Sums of squares for a spin-½ chain of period two with XIZ, XZX and Z terms

Each cell n ∈ ℤ has two spins ½, with Pauli matrices (Xₙ, Yₙ, Zₙ) and (X′ₙ, Y′ₙ, Z′ₙ), and

H = Σₙ [−XₙZₙ₊₁ − 0.5 XₙZ′ₙXₙ₊₁ + Zₙ].

Bound the ground-state energy per cell, e, by writing H as a constant plus squares.

Bounds are rounded outwards (lower ones down, upper ones up). Gaps come from the printed numbers.

Term by term, e ≥ −2.5. Anticommuting terms do better: (−X₁Z₂ − 0.5X₁Z′₁X₂ + Z₁)² = 2.25, so e ≥ −1.5.

A square A†A has a nonnegative mean, and a Pauli string's lies in [−1, 1]. Write ≃ for equality once summed over translates.
A = 3 − X₁ + 4iY₁ + 5Z₁ − X₁Z₂ has A†A = 52 + 34X₁ + 38Z₁ + 2Z₂ − 6X₁Z₂ + 8Z₁Z₂ ≃ 52 + 34X₁ + 40Z₁ − 6X₁Z₂ + 8Z₁Z₂.
B = 11 − iY₁ + 7Z₂ − 2X₁Z₂ − 6X₂Z₃ − 4X₂Z′₂X₃ has B†B = 227 − 28X₁ + 154Z₂ − 44X₁Z₂ − 4Z₁Z₂ − 132X₂Z₃ − 88X₂Z′₂X₃ ≃ 227 − 28X₁ + 154Z₁ − 176X₁Z₂ − 4Z₁Z₂ − 88X₁Z′₁X₂.
C = 4 + 3X₂ + 2Z₂ − X₁Z₂ has C†C = 30 − 4X₁ + 24X₂ + 16Z₂ − 8X₁Z₂ ≃ 30 + 20X₁ + 16Z₁ − 8X₁Z₂.
The summand of H is then ≃ 0.0029 A†A + 0.00546 B†B + 0.0027 C†C − 1.47122 + 0.00028 X₁ − 0.00004 Z₁ − 0.00004 X₁Z₂ − 0.00136 Z₁Z₂ − 0.01952 X₁Z′₁X₂, so e ≥ −1.49246, after subtracting the sizes of the leftover strings.

Matrix-product states of bond dimension χ give e ≤ −1.473001 (χ = 2) and −1.473005 (χ = 4 to 32). From its unrounded means, the best has ⟨A†A⟩ = 0.83, ⟨B†B⟩ = 0.48 and ⟨C†C⟩ = 0.67. With their weights these contribute 0.0024 + 0.0026 + 0.0018 = 0.0068 to its excess of about 0.0195 over −1.49246, and the leftover strings the rest. The best product state found has −1.465142, which puts the correlation energy at about 0.007863. Gaps to −1.473005 below are fractions of that.

A semidefinite program finds the best squares built from all strings, of limited length, in a window of sites (ordered 1, 1′, 2, …), with leftover terms of H bounded by their size:

most factors | most sites spanned | window | strings | e ≥ | gap | time
1 | 1 | 4 | 13 | −1.915 | 56× | 0.02 s
1 | 1 | 12 | 37 | −1.868 | 50× | 0.02 s
2 | 2 | 4 | 40 | −1.50001 | 343% | 0.03 s
2 | 2 | 10 | 112 | −1.4824 | 119% | 0.06 s
2 | 3 | 6 | 100 | −1.47367 | 8.5% | 0.08 s
3 | 3 | 4 | 112 | −1.50001 | 343% | 0.05 s
3 | 3 | 6 | 208 | −1.47367 | 8.5% | 0.2 s
2 | 3 | 10 | 184 | −1.473011 | 0.076% | 0.4 s
3 | 3 | 8 | 304 | −1.473017 | 0.15% | 0.6 s
3 | 3 | 12 | 496 | −1.473009 | 0.051% | 3 s

So −1.473009 ≤ e ≤ −1.473005. The lower bound comes from the row (3, 3, 12), by a separate certificate that is not printed. The row (2, 3, 10) falls from −1.473011 to −1.473036 when the squares may not use YₙZₙ₊₁ anywhere. Dropping Zₙ, Xₙ, the identity, Yₙ, XₙZ′ₙ, Z′ₙXₙ₊₁ or XₙZₙ₊₁ alone costs at most 0.000008. Other strings, which it uses no more than these, were not tested.

uncertified mean | best row's optimum | trial state
XₙZₙ₊₁ | 0.531 | 0.531
XₙZ′ₙXₙ₊₁ | 0.395 | 0.395
Zₙ | −0.744 | −0.744
Xₙ | −0.659 | −0.659
ZₙZₙ₊₁ | 0.522 | 0.523